A Schur complement for the spin-1/2 XXZ model on an open ladder of three rungs

The bonds ⟨ij⟩ are 1–2, 1–3, 2–4, 3–4, 3–5, 4–6, 5–6. H = Σ J [SᵢˣSⱼˣ + SᵢʸSⱼʸ + Δ SᵢᶻSⱼᶻ], in the sector whose total Sᶻ is N below its maximum. Enclose the lowest eigenvalue E₀ for
  (a) N = 2; J = 4; Δ = 1
  (b) N = 2; J = 4; Δ = 3
  (c) N = 2; J = 4 on 1–2, 5–6 and 8 elsewhere; Δ = 1

Bounds, including intermediate ones, are rounded outwards (lower ones down, upper ones up). Percentages come from the rounded numbers as printed.

(a) Turn sites 1, 4 and 5 by π about z, which reverses the sign of the transverse terms (Marshall). No off-diagonal element is positive, so by Perron–Frobenius some ground state is nonnegative and has every symmetry. Up to the site permutations (1 5)(2 6) and (1 2)(3 4)(5 6), the amplitudes (with their weights) are ψ₁ on ↓↓↑↑↑↑ (2), ψ₂ on ↓↑↓↑↑↑ (4), ψ₃ on ↓↑↑↓↑↑ (4), ψ₄ on ↓↑↑↑↓↑ (2), ψ₅ on ↓↑↑↑↑↓ (2), ψ₆ on ↑↑↓↓↑↑ (1). The weight w counts the configurations that share an amplitude. H is symmetric for the squared norm Σ wψ², and ⟨H⟩ = Σ wψ(Hψ)/Σ wψ². On the amplitudes, H acts as
  (Hψ)₁ = 3ψ₁ − 4ψ₃
  (Hψ)₂ = ψ₂ − 4ψ₃ − 2ψ₄
  (Hψ)₃ = −2ψ₁ − 4ψ₂ − 3ψ₃ − 2ψ₅ − 2ψ₆
  (Hψ)₄ = −4ψ₂ − ψ₄ − 4ψ₅
  (Hψ)₅ = −4ψ₃ − 4ψ₄ − ψ₅
  (Hψ)₆ = −8ψ₃ − ψ₆

Single out ψ₃, which has the lowest diagonal entry. Call its index a, and write Hₐₖ for the coefficient of ψₖ in (Hψ)ₐ. The block Q of the other amplitudes has no positive off-diagonal element. So for any positive vector u, it exceeds the diagonal matrix of the ratios dₖ = (Qu)ₖ/uₖ by a sum of squares. Eliminating those amplitudes then proves H ≥ E, if E is below every dₖ and Σₖ HₐₖHₖₐ/(dₖ − E) ≤ Hₐₐ − E. With u = (1, …, 1) the ratios are 3, −1, −9, −5, −1, and E = −9.34 passes:
  8/(3 + 9.34) + 16/(−1 + 9.34) + 8/(−5 + 9.34) + 16/(−1 + 9.34) ≤ 6.3286 ≤ −3 + 9.34 = 6.34.

With u = (13, 20, 25, 31, 38) the ratios are 3, −3/2, −229/25, −131/31, −1, and E = −9.25 passes:
  8/(3 + 9.25) + 16/(−3/2 + 9.25) + 8/(−131/31 + 9.25) + 16/(−1 + 9.25) ≤ 6.2493 ≤ −3 + 9.25 = 6.25.

For an upper bound, ψ = (2, 3, 6, 4, 5, 6) has Hψ = (−18, −29, −56, −36, −45, −54) and ⟨H⟩ = (−72 − 348 − 1344 − 288 − 450 − 324)/(8 + 36 + 144 + 32 + 50 + 36) = −157/17 ≤ −9.2352. Second-order perturbation theory, Hₐₐ − Σₖ HₐₖHₖₐ/(Hₖₖ − Hₐₐ), gives −3 − 4/3 − 4 − 4 − 8 ≈ −20.333, provably too low.

Hence −9.25 ≤ E₀ ≤ −9.2352, a gap of 0.24% of the trial energy's depth below the best unsymmetrized configuration (at −3). Numerically (uncertified) E₀ ≈ −9.2408, so the lower bound has 62% of the slack.

(b) Now
  (Hψ)₁ = 9ψ₁ − 4ψ₃
  (Hψ)₂ = 3ψ₂ − 4ψ₃ − 2ψ₄
  (Hψ)₃ = −2ψ₁ − 4ψ₂ − 9ψ₃ − 2ψ₅ − 2ψ₆
  (Hψ)₄ = −4ψ₂ − 3ψ₄ − 4ψ₅
  (Hψ)₅ = −4ψ₃ − 4ψ₄ − 3ψ₅
  (Hψ)₆ = −8ψ₃ − 3ψ₆

Single out ψ₃. With u = (1, …, 1) the ratios are 9, 1, −11, −7, −3, and E = −13.31 passes:
  8/(9 + 13.31) + 16/(1 + 13.31) + 8/(−7 + 13.31) + 16/(−3 + 13.31) ≤ 4.2965 ≤ −9 + 13.31 = 4.31.

With u = (2, 3, 4, 6, 8) the ratios are 9, 1/3, −12, −17/3, −3, and E = −13.19 passes:
  8/(9 + 13.19) + 16/(1/3 + 13.19) + 8/(−17/3 + 13.19) + 16/(−3 + 13.19) ≤ 4.1772 ≤ −9 + 13.19 = 4.19.

For an upper bound, ψ = (4, 6, 21, 7, 11, 17) has Hψ = (−48, −80, −277, −89, −145, −219) and ⟨H⟩ = (−384 − 1920 − 23268 − 1246 − 3190 − 3723)/(32 + 144 + 1764 + 98 + 242 + 289) ≤ −13.1300. Second-order perturbation theory gives −9 − 4/9 − 4/3 − 4/3 − 8/3 ≈ −14.778, provably too low.

Hence −13.19 ≤ E₀ ≤ −13.1300, a gap of 1.5% of the trial energy's depth below the best unsymmetrized configuration (at −9). Numerically E₀ ≈ −13.1322, so the lower bound has 96% of the slack.

(c) Now
  (Hψ)₁ = 4ψ₁ − 8ψ₃
  (Hψ)₂ = 2ψ₂ − 6ψ₃ − 4ψ₄
  (Hψ)₃ = −4ψ₁ − 6ψ₂ − 6ψ₃ − 4ψ₅ − 4ψ₆
  (Hψ)₄ = −8ψ₂ − 4ψ₅
  (Hψ)₅ = −8ψ₃ − 4ψ₄
  (Hψ)₆ = −16ψ₃ − 4ψ₆

Single out ψ₃. With u = (1, …, 1) the ratios are 4, −2, −12, −4, −4, and E = −17.18 passes:
  32/(4 + 17.18) + 36/(−2 + 17.18) + 32/(−4 + 17.18) + 64/(−4 + 17.18) ≤ 11.1662 ≤ −6 + 17.18 = 11.18.

With u = (2, 2, 2, 3, 6) the ratios are 4, −2, −14, −8/3, −4, and E = −17.05 passes:
  32/(4 + 17.05) + 36/(−2 + 17.05) + 32/(−8/3 + 17.05) + 64/(−4 + 17.05) ≤ 11.0413 ≤ −6 + 17.05 = 11.05.

For an upper bound, ψ = (4, 4, 11, 3, 6, 14) has Hψ = (−72, −70, −186, −56, −100, −232) and ⟨H⟩ = (−576 − 1120 − 8184 − 336 − 1200 − 3248)/(32 + 64 + 484 + 18 + 72 + 196) = −7332/433 ≤ −16.9330. Second-order perturbation theory gives −6 − 16/5 − 9/2 − 16/3 − 32 ≈ −51.033, provably too low.

Hence −17.05 ≤ E₀ ≤ −16.9330, a gap of 1.1% of the trial energy's depth below the best unsymmetrized configuration (at −6). Numerically E₀ ≈ −16.9443, so the lower bound has 90% of the slack.